Ground-state bootstrap of a double well coupled to a harmonic mode

On the whole of ℝ², with ħ = 1, H = ½(p_x² + p_y²) + V and
  V = 0.25(x² − 1)² + 0.25(y − x²/2)².
Bound the ground energy E₀ on both sides.

Bounds, including derived ones, are rounded outwards (lower ones down, upper ones up). Widths, growth factors and percentages come from the printed numbers, and keep two significant digits.

Expanded, V = 0.3125x⁴ − 0.25x²y − 0.5x² + 0.25y² + 0.25. The ground state is invariant under x → −x. The partial derivatives of V are
  V_x = 1.25x³ − 0.5xy − x
  V_y = −0.25x² + 0.5y
Stationarity, ⟨[H, O]⟩ = 0, gives
  O = xp_x: ⟨p_x²⟩ = 1.25⟨x⁴⟩ − 0.5⟨x²y⟩ − ⟨x²⟩
  O = yp_y: ⟨p_y²⟩ = −0.25⟨x²y⟩ + 0.5⟨y²⟩
  O = p_y: −0.25⟨x²⟩ + 0.5⟨y⟩ = 0
So E₀ = ⟨ε⟩, with ε = 0.9375x⁴ − 0.625x²y − x² + 0.5y² + 0.25.

Every state has ⟨O†O⟩ ≥ 0, and the ground state also has ⟨O†[H, O]⟩ ≥ 0, as O cannot lower its energy. For O = ∂_x + W, with a polynomial W, these are ⟨P⟩ ≥ 0 and ⟨N⟩ ≥ 0, where
  P = xV_x + W² − W_x, N = ½V_xx − 2WV_x + 0.5|∇W|², and likewise in the other variables.

From below:
  O = ∂_x + 0.42x: P₁ = 1.25x⁴ − 0.5x²y − 0.8236x² − 0.42
  O = ∂_y + 0.69y − 0.35x²: P₂ = 0.1225x⁴ − 0.733x²y + 0.9761y² − 0.69
  ε − 0.5P₁ − 0.5P₂ = 0.25125x⁴ − 0.0085x²y − 0.5882x² + 0.01195y² + 0.805
This equals 0.45 + vᵀGv, where the positive pivots of G's Gaussian elimination show that it is a sum of squares:
  v = (y, x², 1), G = [0.01195, −0.00425, 0; −0.00425, 0.25125, −0.2941; 0, −0.2941, 0.355], pivots ≈ 0.012, 0.25, 0.0087
Hence E₀ ≥ 0.45.

From above:
  O = ∂_x + 2.2x: N₃ = −5.5x⁴ + 2.2x²y + 6.275x² − 0.25y + 1.92
  O = ∂_y + 0.7y: N₄ = 0.35x²y − 0.7y² + 0.495
  −ε − 0.18N₃ − 0.72N₄ − 0.05V_y = 0.0525x⁴ − 0.023x²y − 0.117x² + 0.004y² + 0.02y − 0.952
This equals −1.03 + vᵀGv:
  v = (y, x², 1), G = [0.004, −0.0115, 0.01; −0.0115, 0.0525, −0.0585; 0.01, −0.0585, 0.078], pivots ≈ 0.0040, 0.019, 0.0075
Hence E₀ ≤ 1.03.

Give weight 1 to x and weight 2 to y and each momentum. Both conditions, for all O up to a total weight, and stationarity, for products of two such O, form a semidefinite program in the moments. Its least and greatest ⟨H⟩ bound E₀, and its duals are checked exactly. The width between the bounds is relative to the zero-point energy, E₀ − min V ≈ 0.779.

constraints | free moments | lower | upper | width | seconds
⟨V⟩ with position moments only | 5 | 0 | none | — | 0.01
weight 2, without ⟨O†[H, O]⟩ ≥ 0 | 4 | 0.467 | none | — | 0.01
weight 2 (6 operators) | 4 | 0.467 | 1.012 | 0.70 | 0.03
weight 3 (10 operators) | 8 | 0.7713 | 0.858 | 0.11 | 0.04
weight 4 (20 operators) | 13 | 0.779057 | 0.77918 | 1.6×10⁻⁴ | 0.08
weight 5 (30 operators) | 22 | 0.77907533 | 0.77907604 | 9.1×10⁻⁷ | 0.1
weight 6 (50 operators) | 29 | 0.779075696 | 0.779075699 | 3.9×10⁻⁹ | 0.5

Trial states give E₀ ≤ 0.7879 (Hartree product) and E₀ ≤ 0.779075698 (44 oscillator states a variable). The bootstrap's upper bound passes the first at weight 4.

With constraints left out at weight 4, each bound's distance from the opposite end of the best interval, [0.779075696, 0.779075698], grows by the factor in brackets:

restriction | lower | upper
momenta appear in no product | 0.767 (×650) | 0.997 (×2100)
no product of two momenta | 0.77845 (×33) | 0.77994 (×8.3)
⟨O†O⟩ only without momenta | 0.661 (×6300) | 0.816 (×350)
⟨O†[H, O]⟩ ≥ 0 only to weight 3, stationarity kept | 0.7773 (×95) | 0.857 (×750)
no O of weight 4 acts on y | 0.77889 (×9.9) | 0.791 (×110)

The same constraints bound other means. The further columns are uncertified.

mean of | certified at weight 4 | a loose optimum at weight 2, without ⟨O†[H, O]⟩ ≥ 0 | Hartree product state
y | [0.31622, 0.31637] | 0.59 | 0.31
x² | [0.63246, 0.63273] | 1.18 | 0.62
y² | [0.83033, 0.83042] | 1.06 | 0.80
x²y² | [0.58701, 0.58730] | not fixed | 0.50
x⁴ | [0.97842, 0.97889] | 1.39 | 0.93
p_x² | [0.45383, 0.45408] | 0.21 | 0.45

The covariance of x² and y² is in [0.06157, 0.06215], so they are correlated. The variance of x is at least 0.632, so the dipole sum rule makes its polarizability at least 4 × 0.632² ≥ 1.597. A Gaussian with variances 0.54 and 0.71, centred at (0, 0.27), gives E₀ ≤ 0.8202, above the best upper bound by 5.3% of the zero-point energy.